Barta bounds for the 6gφ level of ArH¹⁸⁺ at R = 2.5

An electron in ℝ³ has H = −½Δ − 18/r_A − 1/r_B in atomic units, with A and B fixed 2.5 apart. With ξ = (r_A+r_B)/2.5 and η = (r_B−r_A)/2.5, 6gφ is ρ³e^(3iφ)f(ξ)g(η), in cylindrical ρ and φ, where f has one node and g has one node. We enclose its energy E without any integral.

Bounds are rounded outwards (lower ones down, upper ones up). Gaps come from the printed bounds.

For E = −(8/25)p², 2r_Ar_B(H−E) acts on fg as the sum of
X = −(ξ²−1)∂² − 8ξ∂ + p²(ξ²−1) − 47.5ξ and Y = −(1−η²)∂² + 8η∂ + p²(1−η²) − 42.5η.
X's second eigenvalue α and Y's second β grow with p and cancel at 6gφ, so α + β ≥ 0 at some p proves E ≥ −(8/25)p². Barta's inequality, applied between the nodes, keeps them within the ranges of Xf/f and Yg/g for trial functions with the right numbers of nodes. These ratios have poles unless Xf and Yg vanish at the nodes.

From below, take p = 3.885, t = (ξ−1)/(ξ+1) in [0,1), and f = (ξ+1)^(2.114) e^(−3.885ξ)h(t). Then Xf/f has the term (7.77×6.114 − 47.5)ξ ≥ 0.00578, and the rest is −24.8818 − 10.8110t − [t(1−t)²h″ + (4 − 13.312t − 6.228t²)h′]/h. Put h = (t−0.2712)exp(∫v dt) with v ≈ 0.2370, which makes Xf vanish at 0.2712. That makes the rest
−11.0805 − 0.6647t + 1.1144t² − 0.0562t³,
whose turning and end values are −11.0805 at t = 0, −11.1812 at 0.31 and −10.6870 at 1. Adding the ξ term's 0.00578, α ≥ −11.176.
Put g = (η−0.624)exp(∫v dη) with v = ℓ + (η−0.624)(−0.088), where ℓ ≈ 4.0876 has the least degree that makes Yg vanish at 0.624. Then Yg/g = 15.0932 − 42.5η − 15.0932η² − (1−η²)(17.0726 − 0.7291η + 0.0077η²) + 8η(4.1425 − 0.088η) − (−13.2774 − 8.1752η + 0.176η²), the last bracket coming from differentiating the factor (η−0.624). That is
11.2980 − 0.4554η + 1.0916η² − 0.7291η³ + 0.0077η⁴,
whose turning and end values are 13.5818 at η = −1, 11.2400 at 0.30, 11.2660 at 0.71 and 11.2129 at 1. So β ≥ 11.212, α + β ≥ 0.036, and E ≥ −(8/25)(3.885)² ≥ −4.830. Here and below, coefficients are shown rounded, but each step and value uses the exact ones.

From above, take p = 3.86, and f = (ξ+1)^(2.152) e^(−3.86ξ)h(t). Then Xf/f has the term (7.72×6.152 − 47.5)ξ ≤ −0.00656, and the rest is −25.2214 − 11.0871t − [t(1−t)²h″ + (4 − 13.136t − 6.304t²)h′]/h. Put h = (t−0.2736)exp(∫v dt) with v ≈ 0.2283, which makes Xf vanish at 0.2736. That makes the rest
−11.5146 − 1.0486t + 1.0867t² − 0.0521t³,
whose turning and end values are −11.5146 at t = 0, −11.7737 at 0.50 and −11.5286 at 1. Adding the ξ term's −0.00656, α ≤ −11.521.
Put g = (η−0.623)exp(∫v dη) with v = ℓ + (η−0.623)(−0.261), where ℓ ≈ 4.0728 has the least degree that makes Yg vanish at 0.623. Then Yg/g = 14.8996 − 42.5η − 14.8996η² − (1−η²)(17.6772 − 2.2109η + 0.0681η²) + 8η(4.2354 − 0.261η) − (−13.5967 − 8.1455η + 0.522η²)
= 10.8190 + 1.7392η + 0.0995η² − 2.2109η³ + 0.0681η⁴,
whose turning and end values are 11.4583 at η = −1, 10.2547 at −0.49, 11.4450 at 0.53 and 10.5150 at 1. So β ≤ 11.459, α + β ≤ −0.062, and E ≤ −(8/25)(3.86)² ≤ −4.767.

At p = 3.885, α's floor −11.176 becomes −20.00 with the node 0.2712 at 0.2612 and −13.90 with the node 0.2712 at 0.2812. At p = 3.885, β's floor 11.212 becomes 3.37 with the node 0.624 at 0.574, 3.19 with the node 0.624 at 0.674 and 11.07 without the coefficient −0.088. Without (ξ+1)^(2.114), Xf/f would fall like −16.42ξ and give no bound.

Tuning p, the nodes and the polynomials in the two exponents, of the listed degrees in t and η, gives these bounds on E. It starts from a fit to the finite-difference results below. The slack is how far the floors lie under α and β at the true p.
degrees | lower | upper | gap/(−E) | slack under α, β | time
1, 1 | −4.84 | −4.56 | 5.8% | 0.02, 0.2 | 0.1 s
1, 2 | −4.825 | −4.775 | 1.0% | 0.02, 0.03 | 0.1 s
2, 3 | −4.8201 | −4.8148 | 0.11% | 0.003, 0.004 | 0.1 s
2, 4 | −4.81972 | −4.81872 | 0.021% | 0.003, 0.001 | 0.1 s
3, 5 | −4.81935 | −4.81918 | 0.0035% | 1×10⁻⁵, 0.0002 | 0.2 s
4, 7 | −4.8193293 | −4.8193241 | 0.00011% | 2×10⁻⁶, 1×10⁻⁵ | 0.3 s

Finite differences, uncertified, give E ≈ −4.81933 and α = −β ≈ −11.24, with f vanishing at t ≈ 0.272 and g vanishing at η ≈ 0.624.